A correlation in the Ising ferromagnet on a two-dimensional net with coordination 5 and 6

The infinite net has sites A, B, C and D in each cell (x,y). The bonds are A–B, A–B(−1,0), A–C, A–C(0,−1), A–D(−1,0), A–D(0,−1), B–C, B–D, B–D(0,−1), C–D, C–D(−1,0) and their translates, where a bare letter means cell 0. Each site has a spin + or −, and δᵢⱼ is 1 for equal spins and 0 otherwise. The Boltzmann weight has a factor (4/3)^δᵢⱼ for each bond. Up to a shift of the energy's zero, that is H = −ΣJσᵢσⱼ with βJ = 0.144. Bound ⟨δᵢⱼ⟩ on sites B and D, averaged over the lattice's symmetries, in any periodic Gibbs state.

Bounds are rounded outwards (lower ones down, upper ones up), and the gaps between them come from the printed numbers.

Averaging over lattice symmetries and reversing all spins keeps a state Gibbs. In a Gibbs state any finite set of free sites has Boltzmann probabilities given its boundary (the Dobrushin–Lanford–Ruelle equations), but the boundary's distribution is unknown. So any quantity's average lies between its least and greatest conditional mean, and terms that average to zero by symmetry may be added to it first. The tables give these conditional means, with one boundary state for each distinct row of means, and in each ⟨X⟩ is the wanted average.

Let site 0 = B be free, with the boundary 1 = A, 2 = A(1,0), 3 = C, 4 = D, 5 = D(0,−1). Take X = (δ₀₁ + δ₀₄)/2 and Y = (δ₁₃ + δ₃₄)/2. By symmetry ⟨X⟩ = ⟨Y⟩.
boundary | odds +:− | X | Y | X + (1/6)(X − Y) | X + (2/17)(X − Y)
+++++ | 1024:243 | 0.8082 | 1 | 0.776 | 0.786
++++− | 64:27 | 64/91 | 1 | 0.654 | 0.668
+++−+ | 64:27 | 1/2 | 1/2 | 1/2 | 0.500
++−++ | 64:27 | 64/91 | 0 | 0.821 | 1216/1547
++−+− | 4:3 | 4/7 | 0 | 0.667 | 0.639
+−++− | 4:3 | 4/7 | 1 | 1/2 | 0.521
+−−+− | 3:4 | 3/7 | 0 | 1/2 | 0.479
X + (1/6)(X − Y) is least at +++−+, +−++− and +−−+−, so ⟨X⟩ ≥ 1/2. X + (2/17)(X − Y) is greatest at ++−++, so ⟨X⟩ ≤ 1216/1547.

Let sites 0 = A and 1 = B be free, with the boundary 2 = B(−1,0), 3 = C, 4 = C(0,−1), 5 = D(−1,0), 6 = D(0,−1), 7 = A(1,0), 8 = D. Take X = δ₀₁, Y = (δ₀₃ + δ₁₈ + δ₂₅ + δ₃₈ + δ₄₆)/5, V = δ₁₈ and W = δ₃₈. By symmetry ⟨X⟩ = ⟨Y⟩, ⟨X⟩ = ⟨V⟩ and ⟨V⟩ = ⟨W⟩.
boundary | odds ++:+−:−+:−− | X | Y | V | W | X − (2/19)(X − Y) − (1/19)(X − V) + (1/28)(V − W) | X + (10/39)(X − Y) − (5/33)(X − V) + (1/25)(V − W)
+++++++ | 262144:62208:46656:19683 | 0.721 | 0.924 | 0.790 | 1 | 0.739 | 0.671
++++++− | 16384:6912:2916:2187 | 0.654 | 0.628 | 0.320 | 0 | 0.645 | 0.623
+++++−+ | 16384:6912:2916:2187 | 0.654 | 0.900 | 0.680 | 1 | 0.670 | 0.582
+++++−− | 4096:3072:729:972 | 4/7 | 0.653 | 0.456 | 0 | 0.590 | 0.551
++++−++ | 1024:432:324:243 | 181/289 | 0.677 | 0.666 | 1 | 0.622 | 0.606
++++−+− | 256:192:81:108 | 4/7 | 277/637 | 300/637 | 0 | 0.569 | 0.610
++++−−+ | 256:192:81:108 | 4/7 | 0.646 | 337/637 | 1 | 0.560 | 0.527
++++−−− | 768:1024:243:576 | 192/373 | 0.460 | 0.613 | 0 | 0.536 | 0.568
+++−+++ | 16384:3888:5184:2187 | 0.6718 | 0.7027 | 0.7802 | 1 | 0.673 | 0.6715
+++−++− | 1024:432:324:243 | 181/289 | 0.411 | 0.334 | 0 | 0.600 | 0.651
+++−−++ | 64:27:36:27 | 13/22 | 69/154 | 50/77 | 1 | 0.566 | 0.622
+++−−+− | 16:12:9:12 | 4/7 | 52/245 | 24/49 | 0 | 0.547 | 0.671
+++−−−+ | 16:12:9:12 | 4/7 | 102/245 | 25/49 | 1 | 0.53439 | 0.582
+++−−−− | 48:64:27:64 | 16/29 | 48/203 | 128/203 | 0 | 0.545 | 0.670
++−+−++ | 64:27:36:27 | 13/22 | 653/770 | 50/77 | 1 | 0.609 | 0.520
++−+−+− | 16:12:9:12 | 4/7 | 30/49 | 24/49 | 0 | 0.589 | 0.568
++−+−−+ | 16:12:9:12 | 4/7 | 40/49 | 25/49 | 1 | 0.576 | 0.480
++−+−−− | 48:64:27:64 | 16/29 | 0.636 | 128/203 | 0 | 0.587 | 0.567
++−−+++ | 1024:243:576:243 | 181/298 | 0.475 | 0.767 | 1 | 0.594 | 0.656
++−−++− | 64:27:36:27 | 13/22 | 29/154 | 27/77 | 0 | 0.548 | 0.6718
++−−−++ | 64:27:64:48 | 16/29 | 125/203 | 128/203 | 1 | 0.549 | 0.532
++−−−+− | 12:9:12:16 | 4/7 | 19/49 | 25/49 | 0 | 0.567 | 0.630
++−−−−+ | 12:9:12:16 | 4/7 | 143/245 | 24/49 | 1 | 0.550 | 0.536
++−−−−− | 27:36:27:64 | 13/22 | 317/770 | 50/77 | 0 | 0.598 | 0.6717
+−+++++ | 1024:432:324:243 | 181/289 | 0.5893 | 0.6663 | 0 | 0.648 | 0.668
+−++++− | 256:192:81:108 | 4/7 | 480/637 | 300/637 | 1 | 0.566 | 0.488
+−+++−+ | 256:192:81:108 | 4/7 | 360/637 | 337/637 | 0 | 0.587 | 0.588
+−+++−− | 768:1024:243:576 | 192/373 | 0.785 | 0.613 | 1 | 0.535 | 0.445
+−++−−+ | 48:64:27:64 | 16/29 | 0.364 | 75/203 | 0 | 0.536 | 0.587
+−++−−− | 432:1024:243:1024 | 208/389 | 0.643 | 0.752 | 1 | 0.549 | 0.530
+−−+−−+ | 27:36:27:64 | 13/22 | 453/770 | 27/77 | 0 | 0.591 | 0.569
+−−+−−− | 243:576:243:1024 | 181/298 | 0.875 | 0.767 | 1 | 0.636 | 0.554
X − (2/19)(X − Y) − (1/19)(X − V) + (1/28)(V − W) is least at +++−−−+, so ⟨X⟩ ≥ 0.5343. X + (10/39)(X − Y) − (5/33)(X − V) + (1/25)(V − W) is greatest at ++−−++−, so ⟨X⟩ ≤ 0.6718.

Using every such identity gives a linear program for the boundary states' probabilities. Each row below adds one set of free sites, which replaces any that it contains. Gaps are relative to |⟨δᵢⱼ⟩ − 1/2|, the distance from random states, which is 0.0980 at the last row's midpoint.
region added | unknowns | ⟨δᵢⱼ⟩ ≥ | ⟨δᵢⱼ⟩ ≤ | gap | time
each single site | 30 | 0.500 | 0.711 | 215% | 0.02 s
B, C | 34 | 0.500 | 0.705 | 209% | 0.01 s
A, B | 78 | 0.557 | 0.660 | 105% | 0.02 s
D(−1,0), A | 150 | 0.564 | 0.642 | 80% | 0.04 s
A, B, C | 108 | 0.564 | 0.641 | 79% | 0.02 s
A, B, D | 244 | 0.572 | 0.633 | 62% | 0.07 s
A, B, C, D | 116 | 0.572 | 0.633 | 62% | 0.02 s
A, B, C, D, A(0,1) | 512 | 0.586 | 0.613 | 28% | 0.5 s
B(−1,0), C(−1,0), D(−1,0), A, B, C | 784 | 0.586 | 0.612 | 27% | 1 s
A, B, C, D, A(0,1), B(0,1), C(0,1) | 1,024 | 0.590 | 0.606 | 16% | 5 s

In row 8, the range is [0.544, 0.667] from one region and its own symmetries alone, the same with identities between single sites and [0.585, 0.614] with those between pairs. With the weight (4/3)^(δᵢⱼ) changed to w^(δᵢⱼ), row 8 gives [0.525, 0.527] at w = 11/10, [0.552, 0.558] at w = 6/5, [0.650, 0.806] at w = 5/3 and [0.716, 0.984] at w = 5/2.